16 s and d bosons between the U(5), O(6) and SU(3) limits: the lowest L = 6 level

In the interacting boson model of a nucleus, 16 bosons occupy one s and five d states. With n_d the number of d bosons, d̃_m = (−1)^m d_(−m) and T_k = [d† × d̃] coupled to rank k,
H = 55 n_d − Q·Q, Q = d†s + s†d̃ − 0.6 (√7/2) T₂,
in units of the quadrupole strength. Bound E, the lowest energy with angular momentum L = 6.

After allowing for any numerical error, bounds are rounded outwards (lower ones down, upper ones up), and gaps come from the printed numbers. In the pair matrices, diagonal elements are rounded down, and the others away from zero.

Q = 0.4 Q′ + 0.6 Q″ mixes generators of O(6) and SU(3), so Q·Q = 0.4 Q′·Q′ + 0.6 Q″·Q″ − 0.42 T₂·T₂. In the labels σ of O(6) and τ of O(5), Q′·Q′ = σ(σ + 4) − τ(τ + 3), while Q″·Q″ = C/2 − 3L(L + 1)/8 with the SU(3) Casimir C = λ² + μ² + λμ + 3λ + 3μ, and T₂·T₂ = [4n_d(n_d + 5) − 4τ(τ + 3) + L(L + 1)]/14. So at L = 6, H = f − 0.4 σ(σ + 4) − 0.3 C, with f = 55.6 n_d + 0.12 n_d² + 0.28 τ(τ + 3) + 10.71, and E is at least the sum of the parts' minima. This L allows τ = 3, 4, 5, 6, 7, … with n_d = τ, τ + 2, …, and f is least at n_d = 3, τ = 3. With σ ≤ 16 and C ≤ 32·35 (at λ = 32, μ = 0), E ≥ 183.63 − 128 − 336 ≥ −280.37. The first two parts both conserve τ, and together are tridiagonal in n_d, since σ(σ + 4) = 16·20 − P†P with P = d̃·d̃ − s². At τ = 3 the diagonal is (118.03, 221.55, 332.43, 450.67, 576.27, 709.23, 849.55) and the off-diagonal −0.4·(√3432, √5720, √6480, √5712, √3800, √1512), with no eigenvalue below 112.77. Next, τ = 4 has none below 162.60, τ = 5 none below 214.20 and τ = 6 none below 267.52, nor do the remaining τ. So E ≥ 112.77 − 336 ≥ −223.23.

H is also a sum over 120 pairs, once one-body terms are shared among 15 partners. On the pair states (s², d²) of spin 0, (sd, d²) of spin 2 and d² of spin 4, the pair Hamiltonian, rounded so that its lowest eigenvalues can only fall, is [−0.6667, −4.4722; −4.4722, 5.856], [1.2246, 2.245; 2.245, 7.386] and 6.756, with lowest eigenvalues ≥ −2.9405, 0.4933 and 6.756. So E ≥ 120·(−2.9405) ≥ −352.86. Fixing ⟨L·L⟩ = 42 gives −169.59. That optimum is no state, since its unrounded moments give ⟨|d†s − s†d̃|²⟩ ≈ −150 and ⟨T₃·T₃⟩ ≈ −11.

Squares of one-body operators can't be negative, so they can be subtracted from H first, as can any multiple of L·L − 42, which vanishes in this sector. The best choice, rounded, is O₁†·O₁ + 0.86 (L·L − 42), with O₁ = −0.5 d†s + 1.1 s†d̃ + 0.3 (√7/2) T₂. The pair matrices become [−0.5324, −2.0125; −2.0125, 15.2916], [−0.4529, 1.9083; 1.9083, 12.0441] and −0.7834, with lowest eigenvalues ≥ −0.7844, −0.7379 and −0.7834. So E ≥ 120·(−0.7844) ≥ −94.13. Unrounded, the bound is −92.67. Reoptimized, it falls to −134.26 without the squares of rank 2, while any other one kind can be left out to these digits.

The lowest L = 6 states of the three symmetry limits, and diagonalization (714 states), give upper bounds. The relaxations' moments are uncertified.
source | bound on E | ⟨n_d⟩ | ⟨n_d²⟩ | ⟨Q·Q⟩
U(5) vibrator | ≤ 16.04 | 3.00 | 9.00 | 148.97
O(6) γ-soft rotor | ≤ 98.81 | 7.59 | 61.48 | 318.55
SU(3) rotor | ≤ 167.96 | 10.55 | 114.82 | 412.20
diagonalization | ≤ −46.53 | 4.50 | 22.41 | 293.83
with squares (30 ms) | ≥ −92.67 | 2.46 | 17.09 | 227.79
pairs and L·L (20 ms) | ≥ −169.59 | 2.45 | 39.18 | 304.26
So −92.67 ≤ E ≤ −46.53, with the lower bound from the unrounded squares, which aren't printed. Relative to the quadrupole energy 293.83, the gaps are 80% for the separate Casimirs, 60% for the tridiagonal bound, 42% for pairs with ⟨L·L⟩ fixed and 16% with squares. Those last two fix only the mean of L·L, and mixing 7/176 of the true L = 32 level into the L = 0 one meets that at the energy (7/176)·810.72 + (169/176)·(−124.17) ≈ −86.99, which no positivity condition could exclude.

Two lower bounds and the upper bound, for even L up to 8:
L | tridiagonal | with squares | E ≤
0 | −372.16 | −128.61 | −124.17
2 | −326.51 | −123.53 | −105.28
4 | −276.84 | −111.59 | −79.20
6 | −223.23 | −92.67 | −46.53
8 | −165.75 | −66.71 | −7.95
E(2) − E(0) lies between 0.64 and 23.33, and the ratio [E(4) − E(0)]/[E(2) − E(0)] between 0.66 and 70.27.